Consistent marginals for the spin-2 Heisenberg J₁–J₂ chain with single-ion anisotropy

Each site n ∈ ℤ has a spin Sₙ of length 2 (ħ = 1), and

H = Σₙ [Sₙ·Sₙ₊₁ + Sₙ·Sₙ₊₂ − (Sᶻₙ)²].

Bound the ground-state energy per site, e, by requiring a cluster's density matrix to look translation invariant.

Gaps and percentages come from the printed, rounded numbers, unless stated otherwise.

On S₁S₂S₃, sharing each term equally among its copies gives

K = (1/2) (S₁·S₂ + S₂·S₃) + S₁·S₃ − (1/3) [(Sᶻ₁)² + (Sᶻ₂)² + (Sᶻ₃)²],

whose translates add up to H. The lowest sectors of K begin at −8.391 for total Sᶻ = 0 (19 states), −8.881 for ±1 (18) and −9.1114 for ±2 (15). So e ≥ −9.112 (bounds are verified and rounded outwards). Averaged over translations, the true state has the same reduced density matrix (marginal) on S₁S₂ and S₂S₃, and minimizing ⟨K⟩ under that condition raises the bound to −8.968. To see what matters, each row below requires one more operator to have the same mean on all its copies in the cluster. Each was picked for its gain and simplicity, from up to 13 tried at that step. Any last rows that gained almost nothing are left out.

operator | copies' means in the previous optimal density matrix | e ≥ | part of the full gain so far | lost if only this row is dropped (from unrounded values)
(Sᶻₙ)² | 3.21, 3.97, 3.21 | −8.991 | 84% | 78%
Sᶻₙ(Sᶻₙ₊₁)³ | −0.310, −0.336 | −8.991 | 84% | 0.6%
(Sᶻₙ)³Sᶻₙ₊₁ | −0.349, −0.297 | −8.991 | 84% | 0.6%

The multipliers of these conditions add terms that cancel between translates. Rounded, they give the certificate

K′ = 0.5 S₁·S₂ + 0.5 S₂·S₃ + S₁·S₃ − 0.43 (Sᶻ₁)² − 0.14 (Sᶻ₂)² − 0.43 (Sᶻ₃)² + 0.04 Sᶻ₁(Sᶻ₂)³ − 0.04 Sᶻ₂(Sᶻ₃)³ − 0.04 (Sᶻ₁)³Sᶻ₂ + 0.04 (Sᶻ₂)³Sᶻ₃.

The lowest sectors of K′ begin at −8.877 for total Sᶻ = 0, −8.988 for ±1 and −8.99101 for ±2. So e ≥ −8.992. The last row's −8.991 uses the multipliers before rounding, and the full −8.968 uses all the conditions, in separate certificates.

On S₁…S₄, equal shares give −10.111, and equal marginals on S₁S₂S₃ and S₂S₃S₄ give −8.850.

operator | copies' means in the previous optimal density matrix | e ≥ | part of the full gain so far | lost if only this row is dropped (from unrounded values)
Sₙ·Sₙ₊₁ | −4.37, 3.94, −4.37 | −8.913 | 95% | 1%
(Sₙ·Sₙ₊₁)² | 16.09, 16.96, 16.09 | −8.897 | 96% | 2%
(Sᶻₙ)²(Sᶻₙ₊₁)² | 11.78, 11.63, 11.78 | −8.893 | 97% | 1%
(Sₙ·Sₙ₊₁)³ | −19.43, −16.43, −19.43 | −8.886 | 97% | 0.4%
SˣₙSˣₙ₊₁(Sᶻₙ₊₂)² + SʸₙSʸₙ₊₁(Sᶻₙ₊₂)² | −1.14, −0.45 | −8.879 | 98% | 0.6%

Rounded, the multipliers of these conditions give

K″ = 0.25 S₁·S₂ + 0.5 S₂·S₃ + 0.25 S₃·S₄ + 0.5 S₁·S₃ + 0.5 S₂·S₄ − 0.25 (Sᶻ₁)² − 0.25 (Sᶻ₂)² − 0.25 (Sᶻ₃)² − 0.25 (Sᶻ₄)².

The multiplier of (Sₙ·Sₙ₊₁)² rounds to zero. The multiplier of (Sᶻₙ)²(Sᶻₙ₊₁)² rounds to zero. The multiplier of (Sₙ·Sₙ₊₁)³ rounds to zero. The multiplier of SˣₙSˣₙ₊₁(Sᶻₙ₊₂)² + SʸₙSʸₙ₊₁(Sᶻₙ₊₂)² rounds to zero. The lowest sectors of K″ begin at −8.936 for total Sᶻ = 0, −8.678 for ±1 and −8.268 for ±2. So e ≥ −8.936. The last row's −8.879 uses the multipliers before rounding, and the full −8.850 uses all the conditions, in separate certificates.

Matrix-product states of bond dimension χ give e ≤ −8.268 (χ = 2), −8.417 (χ = 4), −8.429 (χ = 8) and −8.431 (χ = 16 to 32). The best product state found has −8.000, so the correlation energy is about 0.431. The table's three lower bounds impose no condition, equal means for the terms of H, and equal marginals. The gap from the third to −8.431 is given relative to the correlation energy.

cluster | states | no condition | terms of H | marginals | gap | time
S₁S₂S₃ | 125 | −9.112 | −8.991 | −8.968 | 125% | 0.2 s
S₁…S₄ | 625 | −10.111 | −8.913 | −8.850 | 97% | 1 s

Hence −8.850 ≤ e ≤ −8.431. The lower bound comes from the marginals on S₁…S₄, by a separate certificate that is not printed. On S₁…S₄, operators outside H close 13% of the gap left at −8.913.

uncertified mean | optimum on 3 spins | on 4 | trial state
Sₙ·Sₙ₊₁ | −0.419 | −0.038 | −0.225
Sₙ·Sₙ₊₂ | −5.184 | −5.344 | −4.416
(Sᶻₙ)² | 3.364 | 3.468 | 3.790
Sᶻₙ(Sᶻₙ₊₁)³ | −0.227 | −0.009 | −0.062
(Sᶻₙ)³Sᶻₙ₊₁ | −0.227 | −0.009 | −0.062

The optimum has entropy 1.91 bits on S₁S₂S₃ but 3.59 on S₁S₂, a drop that no translation-invariant state can have. On S₁…S₄ the drop is 1.7 bits.

With coefficient g on O = (Sᶻₙ)², equal marginals within S₁S₂S₃ and freshly optimized trial states with χ ≤ 16 give:

g | e ≥ | e ≤ | product state | gap | ⟨O⟩ at the optimum | in the trial state
−0.25 | −7.018 | −5.773 | −5.149 | 200% | 2.138 | 2.551
−0.5 | −7.567 | −6.577 | −6.000 | 172% | 2.242 | 3.582
−1 | −8.968 | −8.431 | −8.000 | 125% | 3.364 | 3.790
−1.5 | −10.736 | −10.348 | −10.000 | 111% | 3.656 | 3.869
−2 | −12.598 | −12.293 | −12.000 | 104% | 3.776 | 3.909